The lowest S° level of three bosons on a centre of charge 11, by a homotopy in the repulsion

Three identical spinless bosons of unit mass and charge −1 move around a fixed charge Z = 11. In the continuum and in atomic units, H = Σᵢ(pᵢ²/2 − 11/rᵢ) + Σᵢ<ⱼ 1/rᵢⱼ. The sector S° has L = 0 and odd parity, with multiplets at E₁ ≤ E₂ ≤ …. Enclose E₁, starting from the fact that E₅ and the levels below it are at least what they would be without repulsion.

Bounds on energies are rounded outwards (lower ones down, upper ones up), with the limit on Z rounded down. Gaps and distances come from the printed numbers.

In lengths 1/Z, H/Z² = H₀ + λV, where H₀ is hydrogenic, V is the repulsion and λ = 1/Z. As V ≥ 0, each level eₖ(λ) rises with λ, so a lower bound proved at one λ holds at all larger ones. Near λ = 0:
k | configuration | eₖ(0) | slope
1 | 94.5% 2p3p4p and 5.5% 2p3d4d | −61/288 ≥ −0.21181 | 0.1716
2 | 94.5% 2p3d4d and 5.5% 2p3p4p | −61/288 ≥ −0.21181 | 0.1996
3 | 96.5% 2p3p5p and 3.5% 2p3d5d | −361/1800 ≥ −0.20056 | 0.1447
4 | 96.5% 2p3d5d and 3.5% 2p3p5p | −361/1800 ≥ −0.20056 | 0.1649
5 | 98.1% 2p3p6p and 1.9% 2p3d6d | −7/36 ≥ −0.19445 | 0.1276

Temple's inequality needs a lower bound on e₂ above the trial energy. Here e₂(0) = e₁(0), which is useless at any Z. So we start higher, from ρ = e₅(0), and raise λ, if there's room, until the level beneath has nearly reached ρ. The Lehmann–Goerisch method, in ball arithmetic, then bounds all levels under ρ from below, and the best bound so far on the top one is the next ρ. The trial functions are sums of Gaussians exp(−Σ aᵢⱼ rᵢ·rⱼ) times u·(v × w), with u, v and w linear in the rᵢ, projected on S°.

1. λ = 0.0357, with ρ = −0.19445 ≤ e₅. First order would put e₄ at −0.1947. With 360 Gaussians (80 s) the Ritz values are −0.20576, −0.20480, −0.19546 and −0.19477, and the lower bounds −0.20577, −0.20482, −0.19551 and −0.19511. The top Ritz value is 0.00032 below ρ, and the new bound on e₄ is 0.00034 below that.
2. λ = 0.0372, with ρ = −0.19511 ≤ e₄. First order would put e₃ at −0.1952. With 320 Gaussians (62 s) the Ritz values are −0.20551, −0.20451 and −0.19525, and the lower bounds −0.20552, −0.20452 and −0.19541. The top Ritz value is 0.00014 below ρ, and the new bound on e₃ is 0.00016 below that.
3. λ = 0.0849, with ρ = −0.19541 ≤ e₃. First order would put e₂ at −0.1949. With 280 Gaussians (49 s) the Ritz values are −0.19772 and −0.19557, and the lower bounds −0.19774 and −0.19581. The top Ritz value is 0.00016 below ρ, and the new bound on e₂ is 0.00024 below that.

So E₂ ≥ −0.19581Z² for every Z ≤ 11.7. The chain has kept 92% of the distance from e₂(0) to e₅(0). With this ρ, one vector of 240 Gaussians, reoptimized for each Z, gives the following, where gaps are relative to the upper bound's rise above e₁(0).
Z | e₁ ≤ | distance below ρ | e₁ ≥ | gap
10 | −0.195324 | −0.000486 | no bound | –
11 | −0.196766 | 0.000956 | −0.196769 | 0.020%

For Z = 11, multiplying by 121 gives −23.809049 ≤ E₁ ≤ −23.808686 and E₂ − E₁ ≥ 0.11. The bare e₂(0) would have been 0.015 too low. No such chain can start above H₀'s continuum, which is no higher than −13/72 in this sector. To first order e₁ gets there at Z = 5.5.